Temple's inequality by Wick ordering in two dimensions

(a) A particle in two dimensions has H = −∇² + V with V = 2y⁴ + xy²/10 + x² (ħ²/2m = 1). E₀ is its lowest energy. Enclose E₀ from the mean and variance of H in a Gaussian.
(b) As in (a), with V = 2y⁴ + xy²/10 + x² + y².
(c) As in (a), with V = 2y⁴ + xy²/10 + x² + 4y².

Bounds are rounded outwards (lower ones down, upper ones up), and energy variances are rounded up. Gaps and percentages come from the rounded numbers as printed.

(a) The ground state is unchanged by every reversal of coordinates that keeps V; let E₁ be the next such level. With V₀ = 225x²/256 + 25y²/16,
  V − V₀ = 2(y² + x/40 − 13/32)² + (767/6400)(x + 10/59)² + y²/16 − 10075/30208
V₀'s first such excited state is the one that grows as x times its Gaussian, at 15/16 + 5/4 + 15/8 = 65/16, so E₁ ≥ 65/16 − 10075/30208 > 37/10 = ρ. If E₁ ≥ ρ, then (H − E₀)(H − ρ) ≥ 0, so a state of mean energy η < ρ and variance σ² gives Temple's bounds η − σ²/(ρ − η) ≤ E₀ ≤ η.

If a Gaussian φ² gives x the variance α, the Wick powers :x²: = x² − α, :x³: = x³ − 3αx and :x⁴: = x⁴ − 6αx² + 3α² are orthogonal, with ⟨(:xⁿ:)²⟩ = n!αⁿ. Mixed powers are their products. In them, the constant term of Hφ/φ is η and the rest gives σ².

Take φ = e^(−x²/2 − y²), with variances (1/2, 1/4). Then
  Hφ/φ = 2y⁴ + xy²/10 − 4y² + 3
    = 2:y⁴: + (1/10):xy²: − :y²: + (1/40):x: + 19/8
  σ² = 2²(3/32) + (1/10)²(1/16) + (1/8) + (1/40)²(1/2) ≤ 0.501
with 75% of that from :y⁴:. So η = 19/8 and E₀ ≥ 19/8 − 0.501/(37/10 − 19/8) = 21167/10600 > 1.996.

So 1.996 ≤ E₀ ≤ 2.375, a gap of 16% of the zero-point energy. Numerically (uncertified) E₀ ≈ 2.3357. On the same scale the lower bound misses it by 15%, and the upper by 1.7%.

(b) With V₀ = 361x²/400 + 9y²/4,
  V − V₀ = 2(y² + x/40 − 5/16)² + (77/800)(x + 25/154)² − 975/4928
V₀'s first such excited state is the one that grows as x times its Gaussian, at 19/20 + 3/2 + 19/10 = 87/20, so E₁ ≥ 87/20 − 975/4928 > 41/10 = ρ.

Take φ = e^(−x²/2 − y²), with variances (1/2, 1/4). Then
  Hφ/φ = 2y⁴ + xy²/10 − 3y² + 3
    = 2:y⁴: + (1/10):xy²: + (1/40):x: + 21/8
  σ² = 2²(3/32) + (1/10)²(1/16) + (1/40)²(1/2) ≤ 0.376
with 99.7% of that from :y⁴:. So η = 21/8 and E₀ ≥ 21/8 − 0.376/(41/10 − 21/8) = 27967/11800 > 2.370.

So 2.370 ≤ E₀ ≤ 2.625, a gap of 9.8% of the zero-point energy. Numerically (uncertified) E₀ ≈ 2.6073. On the same scale the lower bound misses it by 9.1%, and the upper by 0.68%.

(c) With V₀ = 361x²/400 + 121y²/25,
  V − V₀ = 2(y² + x/40 − 21/100)² + (77/800)(x + 6/55)² − 2457/27500
V₀'s first such excited state is the one that grows as x times its Gaussian, at 19/20 + 11/5 + 19/10 = 101/20, so E₁ ≥ 101/20 − 2457/27500 > 49/10 = ρ.

Take φ = e^(−x²/2 − 3y²/2), with variances (1/2, 1/6). Then
  Hφ/φ = 2y⁴ + xy²/10 − 5y² + 4
    = 2:y⁴: + (1/10):xy²: − 3:y²: + (1/60):x: + 10/3
  σ² = 2²(1/54) + (1/10)²(1/36) + 3²(1/18) + (1/60)²(1/2) ≤ 0.575
with 87% of that from :y²:. So η = 10/3 and E₀ ≥ 10/3 − 0.575/(49/10 − 10/3) = 1673/564 > 2.966.

Take φ = e^(−x²/2 − 5y²/4), with variances (1/2, 1/5). Then
  Hφ/φ = 2y⁴ + xy²/10 − 9y²/4 + 7/2
    = 2:y⁴: + (1/10):xy²: + (3/20):y²: + (1/50):x: + 329/100
  σ² = 2²(24/625) + (1/10)²(1/25) + (3/20)²(2/25) + (1/50)²(1/2) ≤ 0.156
with 98% of that from :y⁴:. So η = 329/100 and E₀ ≥ 329/100 − 0.156/(49/10 − 329/100) = 51409/16100 > 3.193.

So 3.193 ≤ E₀ ≤ 3.290, a gap of 3.0% of the zero-point energy. Numerically (uncertified) E₀ ≈ 3.2837. On the same scale the lower bounds 2.966 and 3.193 miss it by 9.7% and 2.8%, and the upper bounds 3.334 and 3.290 by 1.5% and 0.19%.